TM gap above band 6 of a hexagonal photonic crystal of round rods, with plane group p6

Light in the plane of an infinite crystal obeys −∇²E = (2πν)² εE, for the field perpendicular to the plane, where ν is 1 over the vacuum wavelength. The cell is spanned by two unit vectors 120° apart. With centres in fractional coordinates, ε = 16 in discs of radius 0.06 centred at (1/6, 1/2), (1/3, 5/6), (1/2, 1/3), (1/2, 2/3), (2/3, 1/6) and (5/6, 1/2); and ε = 1 elsewhere. Bound max ν₆(k) and min ν₇(k) over the Brillouin zone.

Bounds, including that on |k|, are rounded outwards (lower ones down, upper ones up). So are the percentages that bound gap/midgap, which come from the printed bounds on ν.

Wave vectors are listed in the reciprocal basis, so exp(2πi G·r) is periodic for integers G = (h, j), and |G|² = (4/3)[h² + hj + j²]. The discs fill f = 6×π×0.06²/(√3/2) ≈ 0.07836 of the cell. So ε has mean 2.175 and Fourier coefficients 15 × f F S, where F = 2J₁(x)/x at x = 2π|G| × radius, and S is the mean of exp(−2πi G·r) over the centres. These are the first few, with each entry calculated from unrounded values:

G | G² | x | F | S | coefficient
(1, 0) | 4/3 | 0.44 | 0.976 | −0.333 | −0.383
(1, 1) | 4 | 0.75 | 0.931 | 0.167 | 0.182
(2, 0) | 16/3 | 0.87 | 0.908 | 0 | 0
(1, 2) | 28/3 | 1.15 | 0.843 | 0.667 | 0.661
(2, 1) | 28/3 | 1.15 | 0.843 | −0.333 | −0.330
(3, 0) | 12 | 1.31 | 0.801 | −0.333 | −0.314
(2, 2) | 16 | 1.51 | 0.741 | −0.5 | −0.436

Write [g] for a function's matrix in the kept plane waves. Ritz's method, with [ε], gives upper bounds. By Cauchy–Schwarz, multiplication by a positive g is at least the operator that is [1/g]⁻¹ on those waves and 0 on the rest. Apply that to g = c − ε, with a constant c > 16. The omitted waves then decouple and see ε = c. So replacing [ε] by c − [1/g]⁻¹ gives lower bounds, so long as each omitted wave has |k + G|² ≥ cν².

Symmetry and time reversal leave 1/6 of the zone, a triangle with corners Γ = (0, 0), K′ = (2/3, −1/3) and K = (1/3, 1/3). There |k| ≤ 0.667, so c = (least omitted |G| − 0.667)²/1.01², rounded down, serves up to ν = 1.01. Where a coarse search puts the edges:

waves | next G² | c | ν₆ at (1/2, −1/4) | ν₇ at Γ | time
13 | 16/3 | 2.64 | ≤ 0.905, no lower bound | ≤ 0.979, no lower bound | 2 ms
43 | 52/3 | 11.9 | ≤ 0.776, no lower bound | ≤ 0.957, no lower bound | 3 ms
121 | 48 | 38.4 | [0.705, 0.735] | [0.922, 0.937] | 20 ms
349 | 388/3 | 112 | [0.7250, 0.7300] | [0.9307, 0.9323] | 0.2 s

With 349 waves, the symmetry points and corners have:

k | vacuum ν² | ν₆ | ν₇
Γ | 0, 4/3 (×6) | [0.698, 0.703] | [0.930, 0.933]
M = (1/2, 0) | 1/3 (×2), 1 (×2), 7/3 (×4) | [0.723, 0.729] | [0.939, 0.942]
K′ | 4/9 (×3), 16/9 (×3), 28/9 (×6) | [0.723, 0.729] | [0.938, 0.941]

The quadratic form is convex in k. So on a triangle, the top Ritz value in the centre's six lowest states is greatest at a corner, and bounds ν₆ from above. Five triangles give ν₆ ≤ 0.7539:

corners | its ν there
Γ, (1/3, −1/6), (1/6, 1/6) | 0.7238, 0.7373, 0.7371
(1/6, 1/6), (1/3, −1/6), (1/3, 1/12) | 0.7308, 0.7368, 0.7324
(1/6, 1/6), (1/3, 1/12), K | 0.7315, 0.7309, 0.7404
(1/3, −1/6), (1/2, 0), K | 0.7451, 0.7310, 0.7539
(1/3, −1/6), K′, (1/2, 0) | 0.7367, 0.7387, 0.7441

For ν₇, take the lower-bound form, replace it by its tangent in k at the centre, and add a large penalty, of rank six, on its own six lowest states there. The least eigenvalue is then at most ν₇², and concave in k, so it's least at a corner. Five triangles give ν₇ ≥ 0.8885:

corners | its ν there
Γ, (1/3, −1/6), (1/6, 1/6) | 0.9041, 0.9127, 0.9134
(1/6, 1/6), (1/3, −1/6), (1/3, 1/12) | 0.9233, 0.9113, 0.9327
(1/6, 1/6), (1/3, 1/12), K | 0.9265, 0.9318, 0.9179
(1/3, −1/6), (1/2, 0), K | 0.8885, 0.9334, 0.8905
(1/3, −1/6), K′, (1/2, 0) | 0.9189, 0.9183, 0.9196

Now bisect the worst cell repeatedly, each half keeping its parent's bound if that is better.

triangles | max ν₆ ≤ | min ν₇ ≥ | gap/midgap ≥ | time
1 + 1 | 0.7763 | 0.8393 | 7.7% | 75 ms
5 + 5 | 0.7539 | 0.8885 | 16.3% | 0.5 s
20 + 20 | 0.7360 | 0.9243 | 22.6% | 1.9 s
80 + 80 | 0.7306 | 0.9307 | 24.0% | 8.0 s
240 + 80 | 0.7302 | 0.9307 | 24.1% | 11 s

So 0.7302 < ν < 0.9307 has no TM mode. Conversely ν₆ ≥ 0.7250 at (1/4, 1/4) and ν₇ ≤ 0.9323 at Γ, which encloses both edges and limits the ratio to 25.1%. Before rounding, the cutoff's uncertainty in those two levels makes up nearly all of the enclosures' combined width. Those two Ritz states hold 90% and 23% of their electric energy where ε = 16.

TE modes fill this gap: band 3 runs from below 0.63 at K′ to above 1.003 at Γ.

With 151 waves and other sizes:

radius | max ν₆ | min ν₇
0.045 | [0.807, 0.879] | [0.957, 0.980]
0.055 | [0.731, 0.774] | [0.931, 0.948]
0.065 | [0.669, 0.699] | [0.907, 0.923]
0.075 | [0.619, 0.643] | [0.881, 0.899]

Raising ε anywhere lowers every frequency, so 0.879 < ν < 0.881 stays free of TM modes even if each radius errs independently by up to 0.015.